The electric field gradient at Cl in ScCl from density matrices under an energy cap

ScCl has a bond of 2.23 Å, with z pointing from Sc to Cl. Ĥ is the Coulomb Hamiltonian of 8 electrons (30 more are frozen) in 9 orbitals: 10σ² 4π⁴ 11σ² of Hartree–Fock (RHF) in def2-TZVP, and the 5 virtual combinations closest to the MINAO space. Its rounded integrals define a finite-basis problem, not the continuum one. Energies are in mEh, with totals counted from E(RHF) = −1219.306 Eh. The Fock levels are 10σ −493 (91% on Cl), 4π −457 (95% on Cl), 11σ −245 (99% on Sc), 1δ 84 (100% on Sc), 5π 109 (95% on Sc) and 12σ 121 (86% on Sc). Percentages are uncertified weights of orbitals on atoms and, below, of vectors in excitations i → a of the RHF determinant (only the largest are listed).

ψ is the lowest of 1380 ¹A₁ states (in C₂v), and A is the electric field gradient at Cl, Σq(3z² − r²)/r⁵ over all other charges q, about that nucleus (in a.u.). Operators are projected on these states. Enclose ⟨A⟩ in ψ by semidefinite programs over the 498 elements of the one- and two-electron density matrices, given the electron number N, the spin S and an upper bound U on the energy. Bounds are rounded outwards. Widths are taken from the printed bounds; other table entries, intermediate steps and diagnostics use unrounded values.

The one-electron matrix of A has the rounded eigenvalues −5.5, −0.03, −0.02 (×4), −0.01, 2.62 (×2), and the nuclei and frozen electrons add 0.04. Filling the unrounded ones from either end with 4 pairs gives A₋ = −11.2 ≤ A ≤ A₊ = 10.5. Shell by shell, RHF gives 0.042 (nuclei and frozen electrons) − 2×4.733 (10σ) + 4×2.398 (4π) − 2×0.018 (11σ) ≈ 0.13. Every state has ⟨O†O⟩ ≥ 0 for O ~ aa (D), a†a† (Q) and a†a (G), and ⟨O†O + OO†⟩ ≥ 0 for aaa (T1) and a†aa (T2). For O ~ a†a that keep its spin and spatial symmetry, the eigenstate ψ also obeys 8 Brillouin equations ⟨[Ĥ, O]⟩ = 0 (B) and, being the lowest, stability, ⟨[O†, [Ĥ, O]]⟩ ≥ 0 (St). So ⟨A⟩ lies between the extremes of A over all density matrices that pass these tests and have ⟨Ĥ⟩ ≤ U; no gap is needed. With U = −17.05, from full CI, verified dual solutions give these intervals, whose widths are in units of 0.0249, the distance from RHF's 0.1316 to the uncertified true 0.1067:
conditions | largest block | seconds | energy ≥ | ⟨A⟩ | width
D and occupations ≤ 2 | 17 | 0.42 | −1509 | [−8.3, 10.5] | 760
DQ | 17 | 0.76 | −40 | [−2.2, 1.8] | 160
DQG | 25 | 1.9 | −17.40 | [−0.10, 0.32] | 17
DQG + B | 25 | 1.7 | −17.40 | [0.03, 0.19] | 6.4
DQG + T1 + T2 | 196 | 82 | −17.113 | [0.01, 0.20] | 7.6
DQG + T1 + T2 + B | 196 | 77 | −17.113 | [0.074, 0.138] | 2.6

B removes 62% of the DQG width. It cannot raise the energy bound, since the relaxed set is closed under orbital rotations. T1 and T2 take the distance from that bound to U from 0.35 to 0.063, for which a square-root law predicts a width of 0.42×√(0.063/0.35) ≈ 0.18; it is 0.19. Keeping occupations between 0 and 2, DQG + B gives [−0.6, 0.7] without D, [−0.22, 0.46] without Q and [−1.6, 1.0] without G.

On states of this N and S, with the squares O†O sorted by O's spin, the DQG certificates read, with rounded multipliers, A + 0.10 ⪰ 0.302(U − Ĥ) + squares, whose mean in ψ includes 47% from singlet G, 18% from triplet Q and 15% from singlet D; and 0.32 − A ⪰ 0.311(U − Ĥ) + squares, whose mean in ψ includes 49% from singlet G, 16% from triplet Q and 15% from singlet D. DQG's extreme one-electron density matrices (uncertified) differ most in:
element | of A | at the minimum | in ψ | at the maximum
10σ–12σ | 1.89 | −0.017 | 0.018 | 0.056
4π–5π | 0.73 | −0.053 | −0.032 | −0.014
11σ–12σ | 0.08 | 0.041 | 0.045 | 0.048
10σ | −4.73 | 1.992 | 1.991 | 1.988
The minimum has |⟨[Ĥ, O]⟩| = 24 for the rotation of 10σ into 12σ, and a violated doublet T2 condition, led by a†(11σ) a(11σ) a(11σ). The maximum has |⟨[Ĥ, O]⟩| = 25 for the rotation of 10σ into 12σ, and a violated doublet T2 condition, led by a†(11σ) a(11σ) a(11σ).

Looser caps give these intervals, beside the extremes over genuine states under the same cap:
cap U | all ¹A₁ states (uncertified) | DQG | DQG + B | DQG + B + St
none | – | [−11.2, 10.5] | [−11.1, 10.5] | [−11.1, 10.5]
0 (RHF) | [−1.3, 1.7] | [−1.3, 1.7] | [−0.6, 0.8] | [−0.6, 0.8]
−15.8 (CISD) | [−0.29, 0.51] | [−0.34, 0.57] | [−0.07, 0.28] | [−0.07, 0.28]
−17.05 (full CI) | [0.072, 0.142] | [−0.10, 0.32] | [0.03, 0.19] | [0.03, 0.19]

Under the RHF and CISD caps, DQG + B gives a narrower interval than perfect knowledge of which density matrices belong to states would. Every interval contains the RHF value, 0.1316, so the direction of the correlation shift is not decided. ⟨A⟩ is positive, as DQG + B is the first to prove.